Making a bootstrap see the offset charge of a Cooper-pair box with Josephson energy −8 cos φ − 0.25 cos 4φ

An island has H = 4(n − g)² + V in units of e²/2C, with V = −8 cos φ − 0.25 cos 4φ and offset charge g = 0.5. The phase has period 2π, and n = −i d/dφ counts Cooper pairs, with no cut-off. Bound the ground energy E₀.

Bounds, including those on ε and the shift, are rounded outwards (lower ones down, upper ones up). Gaps and percentages come from the printed numbers.

The charging energy is 4n² − 4n + 1. With u = exp(iφ), n − g has the same commutators as n, so squares alone can't prove more than the ground energy at g = 0. But charges are integers, which makes P = n(n − 1) nonnegative.

The bound that ignores the offset is min ε, where ε is the local energy of any exp F at g = 0. Take
  F = 0.9 cos φ
  ∂F = −0.9 sin φ
  ε = −1.62 − 4.4 cos φ + 1.62 cos 2φ − 0.25 cos 4φ
A sum of squares proves ε ≥ −4.66, so E₀ ≥ −4.66. On the charge states −1, 0, 1, 2,
  H = [9, −4, 0, 0; −4, 1, −4, 0; 0, −4, 1, −4; 0, 0, −4, 9],
and the vector (0.3, 1, 1, 0.3) gives E₀ ≤ −4.211.

Level L imposes ⟨O†O⟩ ≥ 0 on products of up to L of V's exponentials, or up to L − 1 and one charge, and ⟨O†PO⟩ ≥ 0 on products of up to L − 1. The duals are checked exactly. The gap is the distance to the best upper bound, relative to the shift E₀(g) − E₀(0) ≈ 0.0213.

L | free moments | lower bound without P | with P | gap | seconds
1 | 10 | −4.784 | −4.784 | 24 | 0.02
2 | 32 | −4.286 | −4.281 | 0.82 | 0.04
3 | 56 | −4.28489603 | −4.263629631 | 2.3×10⁻⁶ | 0.2

A trial state with |n| ≤ 30 gives E₀ ≤ −4.263629582. At g = 0, the last bound without P and a similar trial state put E₀(0) in [−4.28489603, −4.284895225], so the shift lies in [0.021265594, 0.021266448]. At level 2 the heaviest term with P is about 0.63 O†PO, with O ≈ 1 − 0.3u − 0.3u⁻¹, rounded to tenths and without any smaller terms.

kept at level 3 (selected cases) | lower bound | part of the full gain
no P | −4.28490 | 0%
only ⟨P⟩ ≥ 0 | −4.28490 | 0%
⟨O†PO⟩ with up to one exponential | −4.27929 | 26.4%
everything | −4.26363 | 100%

The last optimum without P has ⟨n⟩ = g and ⟨n(n − 1)⟩ = 0.17, so ⟨P⟩ ≥ 0 by itself doesn't exclude it.

As the offset varies:

g | E₀, from level 3 and a trial state
0.1 | [−4.282907, −4.282884]
0.2 | [−4.277616, −4.277600]
0.3 | [−4.2710337, −4.2710297]
0.4 | [−4.2656811, −4.2656806]